Three-index conditions on a few orbitals: ClNS, (8e, 7o)

The model geometry is Cs, with these bond lengths in Å: N–S 1.55; N–Cl 1.79. Angle: Cl–N–S 117°. H is the Coulomb Hamiltonian of 8 electrons in the 7 natural orbitals of a ¹A′ CASSCF/def2-SVP solution, with 16 inner orbitals (13 a′, 3 a″) kept full. This finite model is defined by its integrals in double precision, and its lower bounds say nothing about the continuum.

Orbitals (Cs labels; main atomic weights):
1 (a′): nonbonding; N 2s 52%, S 3p 37%
2 (a′): σ(N–S); N 2p 57%, S 3p 37%
3 (a′): σ(N–Cl); N 2p 50%, Cl 3p 49%
4 (a″): π(N–S); N 2p 50%, S 3p 49%
5 (a″): π*(N–S); S 3p 49%, N 2p 48%
6 (a′): σ*(N–Cl); Cl 3p 43%, N 2p 41%
7 (a′): σ*(N–S); S 3p 45%, N 2p 28%

The determinant Φ with occupations |2222000⟩ lies at −911.0320 hartree. E is H's lowest singlet eigenvalue, in millihartree (mEh) from there, and −E will be called the correlation energy. On which orbitals must T1 and T2′ be imposed to mend the DQG lower bound?

Energy bounds are rounded outwards (lower ones down, upper ones up). The gaps and percentages that follow come from the printed numbers.

⟨H⟩ is linear in the one- and two-electron density matrices (the moments), so its minimum under conditions that every state obeys is a lower bound, here certified in interval arithmetic. The minimizing moments are called the optimum. With annihilators a, occupations n = a†a and their total N, ⟨B†B⟩ ≥ 0 for any linear combination B of monomials aa (D), a†a† (Q) or a†a (G). For aaa (T1) or a†aa (T2), the three-electron terms cancel in ⟨B†B + BB†⟩ ≥ 0. T2′ is ⟨B†B + CC†⟩ ≥ 0, where C is of type a†aa and B adds single annihilators to it. The moments are spin-invariant, and obey the sum rules ⟨X(N − 8)⟩ = ⟨XS_z⟩ = 0 for X = 1 or a†a.

Full CI (260 ¹A′ functions) gives a state Ψ with the leading weights |2222000⟩ 0.907, |2220200⟩ 0.036, |2202020⟩ 0.020, |2121101⟩ 0.013, |2022002⟩ 0.0049, |2211110⟩ 0.0042 and occupations 1.988, 1.969, 1.947, 1.902, 0.104, 0.058, 0.032. Ψ proves E ≤ −122.385 and is numerically exact, so a lower bound's gap to that is its own slack. DQG gives E ≥ −132.93 in 0.3 s, a gap of 10.545 mEh, or 8.6% of the correlation energy.

Restricted to k orbitals, T1 and T2′ are matrices with one row for each operator, or k(2k² − k + 1) spin-adapted rows. The DQG optimum, with (uncertified) occupations 1.978, 1.964, 1.939, 1.891, 0.128, 0.063, 0.036, violates them by over 10⁻⁵ on 7 of the 21 pairs, 29 of the 35 triples and 35 of the 35 quadruples of orbitals. An eigenvalue is the least value of a condition's mean square over B with coefficients of norm 1. Each line below adds the conditions on one of the most violated sets to DQG, or on all sets of a size at once, as separate matrices.
orbitals | rows | lowest eigenvalue | E ≥ | DQG gap closed
{4,6} | 14 | −0.00088 | −132.93 | 0%
{1,4} | 14 | −0.00087 | −132.83 | 0.9%
{1,2,5} | 48 | −0.0033 | −132.88 | 0.5%
{3,6,7} | 48 | −0.0031 | −132.65 | 2.7%
{1,3,6} | 48 | −0.0028 | −132.39 | 5.1%
{3,4,5,6} | 116 | −0.0085 | −132.41 | 4.9%
{1,3,6,7} | 116 | −0.0058 | −131.62 | 12%
{2,3,6,7} | 116 | −0.0048 | −131.98 | 9.0%
{2,4,5,7} | 116 | −0.0044 | −132.26 | 6.4%
all pairs | 294 | – | −132.83 | 0.9%
all triples | 1680 | – | −131.73 | 11%
all quadruples | 4060 | – | −129.60 | 32%

Now grow the best of those quadruples, 1 [nonbonding], 3 [σ(N–Cl)], 6 [σ*(N–Cl)] and 7 [σ*(N–S)], by adding each time the orbital that exposes the lowest eigenvalue. The DQG optimum violates T1 on the set. Take B₁ = a₆↑a₁↓a₁↑ and B₂ = a₆↑a₃↓a₃↑ (braces are anticommutators).
rounded mean of | Ψ | DQG
{B₁†, B₁} = n₁↑n₁↓n₆↑ + (1−n₁↑)(1−n₁↓)(1−n₆↑) = 1 − n₁↑ − n₁↓ − n₆↑ + n₁↑n₁↓ + n₁↑n₆↑ + n₁↓n₆↑ | 0.0295 | 0.0295
{B₂†, B₂} = n₃↑n₃↓n₆↑ + (1−n₃↑)(1−n₃↓)(1−n₆↑) | 0.0026 | 0.0005
{B₁†, B₂} = [n₆↑ + (1−n₆↑)]a†₁↑a†₁↓a₃↓a₃↑ = a†₁↑a†₁↓a₃↓a₃↑ | 0.0050 | 0.0078
In the last column the cross term's size exceeds the Cauchy–Schwarz limit √(0.0295×0.0005) = 0.0038. For B = B₁ − 3B₂, ⟨B†B + BB†⟩ = 0.0295 + 9×0.0005 − 6×0.0078 = −0.0128, against 0.0229 in Ψ.
The DQG optimum violates T2′ on the set. Take B₁ = a†₆↓a₆↑a₁↑ and B₂ = a†₇↓a₆↑a₃↑.
rounded mean of | Ψ | DQG
{B₁†, B₁} = n₁↑n₆↑(1−n₆↓) + (1−n₁↑)(1−n₆↑)n₆↓ = n₆↓ + n₁↑n₆↑ − n₁↑n₆↓ − n₆↑n₆↓ | 0.0046 | 0.0018
{B₂†, B₂} = n₃↑n₆↑(1−n₇↓) + (1−n₃↑)(1−n₆↑)n₇↓ | 0.0027 | 0.0002
{B₁†, B₂} = −[n₆↑ + (1−n₆↑)]a†₁↑a†₇↓a₆↓a₃↑ = −a†₁↑a†₇↓a₆↓a₃↑ | 0.0004 | 0.0019
In the last column the cross term's size exceeds the Cauchy–Schwarz limit √(0.0018×0.0002) = 0.0006. For B = B₁ − B₂, ⟨B†B + BB†⟩ = 0.0018 + 0.0002 − 2×0.0019 = −0.0018, against 0.0065 in Ψ. With 116 rows on {1,3,6,7} (0.4 s), E ≥ −131.62: 12% of the DQG gap is closed.

Adding orbital 2, 4 or 5 would expose an eigenvalue of −0.0060, −0.0031 or −0.0013, so 2 [σ(N–S)] is next. The previous optimum violates T1 on the enlarged set. For B = a₇↑a₆↑a₂↑, {B†, B} = n₂↑n₆↑n₇↑ + (1−n₂↑)(1−n₆↑)(1−n₇↑) = 1 − n₂↑ − n₆↑ − n₇↑ + n₂↑n₆↑ + n₂↑n₇↑ + n₆↑n₇↑ has the mean 0.0008 in Ψ, but −0.0011 in that optimum.
The previous optimum violates T2′ on the enlarged set. For B = a†₃↓a₇↑a₂↑, {B†, B} = n₂↑(1−n₃↓)n₇↑ + (1−n₂↑)n₃↓(1−n₇↑) = n₃↓ − n₂↑n₃↓ + n₂↑n₇↑ − n₃↓n₇↑ has the mean 0.0010 in Ψ, but −0.0008 in that optimum. With 230 rows on {1,2,3,6,7} (0.9 s), E ≥ −128.67: 40% of the DQG gap is closed.

Adding orbital 4 or 5 would expose an eigenvalue of −0.0054 or −0.0019, so 4 [π(N–S)] is next. The previous optimum violates T1 on the enlarged set. Take B₁ = a₇↓a₄↑a₂↑ and B₂ = a₇↑a₄↓a₂↑.
rounded mean of | Ψ | optimum
{B₁†, B₁} = n₂↑n₄↑n₇↓ + (1−n₂↑)(1−n₄↑)(1−n₇↓) = 1 − n₂↑ − n₄↑ − n₇↓ + n₂↑n₄↑ + n₂↑n₇↓ + n₄↑n₇↓ | 0.0065 | 0.0040
{B₂†, B₂} = n₂↑n₄↓n₇↑ + (1−n₂↑)(1−n₄↓)(1−n₇↑) | 0.0017 | −0.0002
{B₁†, B₂} = [n₂↑ + (1−n₂↑)]a†₄↑a†₇↓a₇↑a₄↓ = a†₄↑a†₇↓a₇↑a₄↓ | 0.0018 | 0.0032
The last column's −0.0002 for B₂ is already impossible, and the cross term makes it worse. For B = B₁ − B₂, ⟨B†B + BB†⟩ = 0.0040 − 0.0002 − 2×0.0032 = −0.0026, against 0.0046 in Ψ.
The previous optimum violates T2′ on the enlarged set. Take B₁ = a†₄↓a₄↑a₂↑ and B₂ = a†₇↓a₇↑a₂↑.
rounded mean of | Ψ | optimum
{B₁†, B₁} = n₂↑n₄↑(1−n₄↓) + (1−n₂↑)(1−n₄↑)n₄↓ = n₄↓ + n₂↑n₄↑ − n₂↑n₄↓ − n₄↑n₄↓ | 0.0071 | 0.0047
{B₂†, B₂} = n₂↑n₇↑(1−n₇↓) + (1−n₂↑)(1−n₇↑)n₇↓ | 0.0016 | 0.0012
{B₁†, B₂} = [n₂↑ + (1−n₂↑)]a†₄↑a†₇↓a₇↑a₄↓ = a†₄↑a†₇↓a₇↑a₄↓ | 0.0018 | 0.0032
In the last column the cross term's size exceeds the Cauchy–Schwarz limit √(0.0047×0.0012) = 0.0024. For B = B₁ − 2B₂, ⟨B†B + BB†⟩ = 0.0047 + 4×0.0012 − 4×0.0032 = −0.0033, against 0.0063 in Ψ. With 402 rows on {1,2,3,4,6,7} (1.4 s), E ≥ −127.93: 47% of the DQG gap is closed.

Orbital 5 [π*(N–S)] comes last. With 644 rows on {1,2,3,4,5,6,7} (3.2 s), E ≥ −123.010: 94% of the DQG gap is closed, and 0.625 mEh (0.51% of the correlation energy) is left.

Leaving one orbital out loses part of the full gain, from DQG to T1 and T2′ on all orbitals:
orbital | occupation in Ψ | E ≥ | share of the full gain lost
1 [nonbonding] | 1.988 | −129.42 | 65%
2 [σ(N–S)] | 1.969 | −129.05 | 61%
3 [σ(N–Cl)] | 1.947 | −129.69 | 67%
4 [π(N–S)] | 1.902 | −127.90 | 49%
5 [π*(N–S)] | 0.104 | −127.93 | 50%
6 [σ*(N–Cl)] | 0.058 | −129.86 | 69%
7 [σ*(N–S)] | 0.032 | −129.00 | 60%

So 6 of the 7 orbitals, with 62% of the rows, bring 50% of what all 7 gain.